Klein–Gordon levels of a kaon bound to a uniformly charged Al nucleus, from both sides

In the continuum in three dimensions (ħ = c = 1, unit mass), (E − V)²ψ = (1 − ∇²)ψ with V = −0.0949(3 − r²/82.81)/18.2 for r < 9.1 and −0.0949/r beyond. This models a fixed nucleus with Z = 13, with rounded parameters and no other forces, and mc² is taken as 493.7 MeV. Bound the lowest positive E for ℓ = 0, ℓ = 1 and ℓ = 2. Errors are relative to the binding energy 1 − E.

Bounds are rounded outwards (lower ones down, upper ones up). Errors come from the printed numbers.

In each sector, and for any φ(r), completing a square gives 1 − ∇² ≥ M = 1 + φ′ + (2ℓ + 2)φ/r − φ². A solution needs (E − V)² ≥ M somewhere, and V ≤ 0, so E ≥ inf L with L = V + √M. From above, a trial energy E < 1 is at or above the level once ⟨(E − V)²⟩ ≥ 1 + ⟨p²⟩ in some state, so any reduced radial function u gives E ≤ ⟨V⟩ + √(1 + ⟨p²⟩ − ⟨V²⟩ + ⟨V⟩²). From a simple start, and with coefficients from convex optimization, each step adds the term that does best and can be rounded and proved in interval arithmetic, with near ties going to the shorter formula. A few of the others, picked by rank, are compared with it, using unrounded and uncertified optima. The tables give L at a few radii, the lower bound's error, and the time to round and prove it. Errors are measured from the middle of a validated node count's interval.

Take ℓ = 0. As V ≥ −0.0949/r, N = ½ + √(0.25 − 0.00900601) ≈ 0.990911 gives E ≥ N/√(N² + 0.00900601) ≥ 0.99544 (26%).
1. With φ = 0.095, M = 0.19/r + 0.990975 and L ≥ 0.99547, tightest at r = ∞.
2. Adding e^(−0.2r) removes 71% of the error. That gain would be 83% as large with r/√(25 + r²) and 12% with r/√(400 + r²). With φ = 0.0838 − 0.083e^(−0.2r), M = 0.1676/r + 0.99297756 − 0.166e^(−0.2r)/r + 0.0305108e^(−0.2r) − 0.006889e^(−0.4r) and L ≥ 0.99611, tightest at r ≈ 8.6 and 23.
3. Adding r/√(4 + r²) removes 41% of the error. That gain would be 97% as large with e^(−r) and 2.7% with 1/(50 + r). With φ = 0.15 − 0.123e^(−0.2r) − 0.068r/√(4 + r²), M = 0.3/r + 0.9775 − 0.246e^(−0.2r)/r + 0.0615e^(−0.2r) − 0.204/√(4 + r²) + 0.0204r/√(4 + r²) − 0.015129e^(−0.4r) − 0.016728r e^(−0.2r)/√(4 + r²) − 0.004624r²/(4 + r²) + 0.068r²/(4 + r²)^(3/2) and L ≥ 0.99622, tightest at r ≈ 25.
A node count gives 0.99637554 < E < 0.99637555.
step | L(3) | L(9.3) | L(18) | L(30) | L(50) | error | time
1 | 1.01172 | 0.99548 | 0.99549 | 0.99549 | 0.99549 | 25% | 20 ms
2 | 1.00136 | 0.99618 | 0.99616 | 0.99615 | 0.99627 | 7.3% | 80 ms
3 | 0.99700 | 0.99638 | 0.99631 | 0.99624 | 0.99637 | 4.3% | 0.1 s
u = r e^(−0.071r) has ⟨p²⟩ = 0.005041, ⟨V⟩ ≈ −0.0060591 and ⟨V²⟩ ≈ 0.0000486, so the root is about 1.0025114 and E ≤ 0.996453 (2.1%). u = r e^(−0.0871√(r² + 100)) has ⟨p²⟩ ≈ 0.00531799, ⟨V⟩ ≈ −0.00627255 and ⟨V²⟩ ≈ 0.00005006, so the root is about 1.00265013 and E ≤ 0.9963776 (0.057%). The Schrödinger level, near 0.99638451 with its rest mass, is too high by about 0.25%.

Take ℓ = 1. As V ≥ −0.0949/r, N = ½ + √(2.25 − 0.00900601) ≈ 1.99699 gives E ≥ N/√(N² + 0.00900601) ≥ 0.9988727 (0.24%).
1. With φ = 0.04765, M = 0.1906/r + 0.9977294775 and L ≥ 0.998864, tightest at r = ∞.
2. Adding r/(4 + r²) removes 77% of the error. That gain would be 99% as large with 1/(2 + r). With φ = 0.047467 + 0.0031r/(4 + r²), M = 0.189868/r + 0.997746883911 + 0.0155/(4 + r²) − 0.0002942954r/(4 + r²) − 0.00620961r²/(4 + r²)² and L ≥ 0.9988727, tightest at r ≈ 50.
A node count gives 0.9988753625 < E < 0.9988753626.
step | L(10) | L(29) | L(49) | L(77) | L(100) | error | time
1 | 0.998870 | 0.998876 | 0.998873 | 0.998870 | 0.998869 | 1.0% | 20 ms
2 | 0.9988735 | 0.9988728 | 0.9988727 | 0.9988728 | 0.9988728 | 0.24% | 90 ms
u = r² e^(−0.047r) has ⟨p²⟩ = 0.002209, ⟨V⟩ ≈ −0.002227532 and ⟨V²⟩ ≈ 0.000006539, so the root is about 1.001103103 and E ≤ 0.99887558 (0.019%). u = r² e^(−0.0477√(r² + 25)) has ⟨p²⟩ ≈ 0.0022358393, ⟨V⟩ ≈ −0.0022411091 and ⟨V²⟩ ≈ 0.0000065808, so the root is about 1.0011165172 and E ≤ 0.998875409 (0.0041%).

Take ℓ = 2. As V ≥ −0.0949/r, N = ½ + √(6.25 − 0.00900601) ≈ 2.9981981 gives E ≥ N/√(N² + 0.00900601) ≥ 0.9994994406 (0.00034%).
1. With φ = 0.03179, M = 0.19074/r + 0.9989893959 and L ≥ 0.9994945, tightest at r = ∞.
2. Adding r/(25 + r²) removes 99.6% of the error. That gain would be 99.7% as large with r/(5 + r). With φ = 0.031634 + 0.00216r/(25 + r²), M = 0.189804/r + 0.998999290044 + 0.01512/(25 + r²) − 0.00013665888r/(25 + r²) − 0.0043246656r²/(25 + r²)² and L ≥ 0.999499421, tightest at r ≈ 96.
A node count gives 0.99949944228 < E < 0.99949944229.
step | L(40) | L(69) | L(110) | L(150) | L(200) | error | time
1 | 0.9995047 | 0.9995011 | 0.9994989 | 0.9994978 | 0.9994970 | 0.99% | 20 ms
2 | 0.999499603 | 0.999499436 | 0.999499423 | 0.999499434 | 0.999499448 | 0.0043% | 0.1 s
u = r³ e^(−0.032r) has ⟨p²⟩ = 16/15625 = 0.001024, ⟨V⟩ ≈ −0.0010122649 and ⟨V²⟩ ≈ 0.0000012296, so the root is about 1.0005117666 and E ≤ 0.999499502 (0.012%). u = r^3.01 e^(−0.0318r) has ⟨p²⟩ ≈ 0.00100453418, ⟨V⟩ ≈ −0.00100259640 and ⟨V²⟩ ≈ 0.00000120539, so the root is about 1.00050204097 and E ≤ 0.9994994446 (0.00046%).

Without the node counts, the best bounds above put the steps from one of these levels to the next between 1.231 and 1.311 MeV, and between 0.3080 and 0.3095 MeV.